Enclosing the natural occupation numbers of adenine

Adenine, C₅H₅N₅, has the SMILES Nc1ncnc2[nH]cnc12, whose order numbers its heavy atoms. It is held planar, with these (y, z) in Å: N1 (1.88, −1.70), C2 (0.63, −1.17), N3 (−0.43, −2.00), C4 (−1.66, −1.46), N5 (−2.01, −0.17), C6 (−0.93, 0.62), N7 (−0.88, 2.00), C8 (0.46, 2.34), N9 (1.26, 1.31), C10 (0.41, 0.22), H on N1 (1.98, −2.71), H on N1 (2.69, −1.10). The other hydrogens lie on the outer bisectors, with C–H = 1.09 Å and N–H = 1.01 Å. Ĥ is the Coulomb Hamiltonian of 8 of its 12 valence π electrons (62 electrons in all are frozen) in 8 orbitals: π₃² π₄² π₅² π₆² of Hartree–Fock (RHF) in 6-31G, and the 4 virtual π combinations closest to the STO-3G space. Its rounded integrals define a finite-basis problem, not the continuum one. Energies are in mEh, with totals counted from E(RHF) = −464.291 Eh. The Fock levels are π₃ −502 (29% on N5), π₄ −426, π₅ −377 (36% on N3), π₆ −315, π₇ 178 (27% on C2), π₈ 210 (32% on C6), π₉ 275 (32% on C8) and π₁₀ 427 (22% on C10). Percentages are uncertified weights of orbitals on atoms and, below, of vectors in excitations i → a of the RHF determinant (only the largest are listed).

ψ is the lowest of 1764 ¹A′ states (in Cs), and n₁ ≥ … ≥ n₈ are the eigenvalues of its spin-summed one-electron density matrix. Given sharp floors L under its energy and β under the next level, bound them from the energies E and occupations of trial states φ: the normalized Møller–Plesset wavefunctions through a given order. Bounds are rounded outwards. Widths are taken from the printed bounds; other table entries, intermediate steps and diagnostics use unrounded values.

As an exception, sums of occupations come from their rounded bounds. The margin (±) from Weyl's inequality is rounded up.

The second ¹A′ level (51% π₆ → π₈), rounded down, is β = 200. A verified Cholesky factorization of Ĥ − β plus a rank-one term proves that only ψ lies below it (this step needs the whole matrix, and is not timed below). A converged Temple bound gives L ≈ −61.47848. By Eckart, the angle between φ and ψ has sin²θ ≤ (E − L)/(β − L). Half of any orbital's occupation is a probability, sin²α, and no measurement separates two states by more than their angle, so α moves by at most θ. By min–max this holds for each n_k.

Order 2 lies 2.1256 above L, so θ ≤ arcsin √(2.1256/261.478) ≈ 0.09029. Its n₅ = 0.0372 has α = 0.1367, so ψ's lies between 2 sin²(0.1367 − θ) and 2 sin²(0.1367 + θ), in [0.004, 0.102]. Its n₄ = 1.9558 has α = 1.4216, so ψ's lies between 2 sin²(1.4216 − θ) and 2 sin²(1.4216 + θ), in [1.887, 1.994]. Weyl's inequality with the trace distance gives only n₅ = 0.0372 ± 0.181, which does not even prove it positive. The last column divides by the uncertified true n₅ = 0.0541.
φ | dimension | ms to find φ | E − L | θ ≤ | true θ (uncertified) | n₄ of φ | of ψ | n₅ of φ | of ψ | width/n₅
RHF | 1 | <0.1 | 61.5 | 0.507 | 0.28 | 2 | [1.529, 2] | 0 | [0, 0.471] | 8.7
order 1 | 153 | 3 | 9.25 | 0.190 | 0.12 | 1.9736 | [1.820, 2] | 0.0219 | [0, 0.169] | 3.1
order 2 | 1195 | 6 | 2.13 | 0.0903 | 0.058 | 1.9558 | [1.887, 1.994] | 0.0372 | [0.004, 0.102] | 1.8
order 3 | 1747 | 9 | 0.552 | 0.0460 | 0.030 | 1.9469 | [1.913, 1.973] | 0.0454 | [0.022, 0.077] | 1.0
order 4 | 1764 | 13 | 0.149 | 0.0239 | 0.015 | 1.9425 | [1.925, 1.958] | 0.0497 | [0.035, 0.066] | 0.57
order 6 | 1764 | 19 | 0.0108 | 0.00642 | 0.0041 | 1.9394 | [1.9348, 1.9437] | 0.0530 | [0.0489, 0.0573] | 0.16
order 8 | 1764 | 25 | 0.000744 | 0.00169 | 0.0011 | 1.9386 | [1.9374, 1.9398] | 0.0538 | [0.0527, 0.0550] | 0.043

With order 8's θ ≤ 0.00169:
occupation | φ's natural orbital | in φ | α | in ψ
n₁ | 47% π₄ | 1.9889 | 1.4961 | [1.9883, 1.9894]
n₂ | 40% π₄ | 1.9668 | 1.4417 | [1.9659, 1.9677]
n₃ | 74% π₅ | 1.9572 | 1.4240 | [1.9562, 1.9582]
n₄ | 89% π₆ | 1.9386 | 1.3947 | [1.9374, 1.9398]
n₅ | 96% π₇ | 0.0538 | 0.1648 | [0.0527, 0.0550]
n₆ | 54% π₉ | 0.0418 | 0.1451 | [0.0408, 0.0429]
n₇ | 54% π₈ | 0.0388 | 0.1397 | [0.0378, 0.0398]
n₈ | 95% π₁₀ | 0.0140 | 0.0838 | [0.0134, 0.0146]

The weak occupations, from n₅ on, add up to [0.1447, 0.1523], while 8 less the others gives [0.1449, 0.1522]. Between 0.02 and 1.98, a common rule for choosing active orbitals, lie n₂ to n₇, and provably no others. Lowering L by 0.1 would widen n₅ to [0.041, 0.068], by 1 to [0.021, 0.101] and by 10 to [0, 0.246].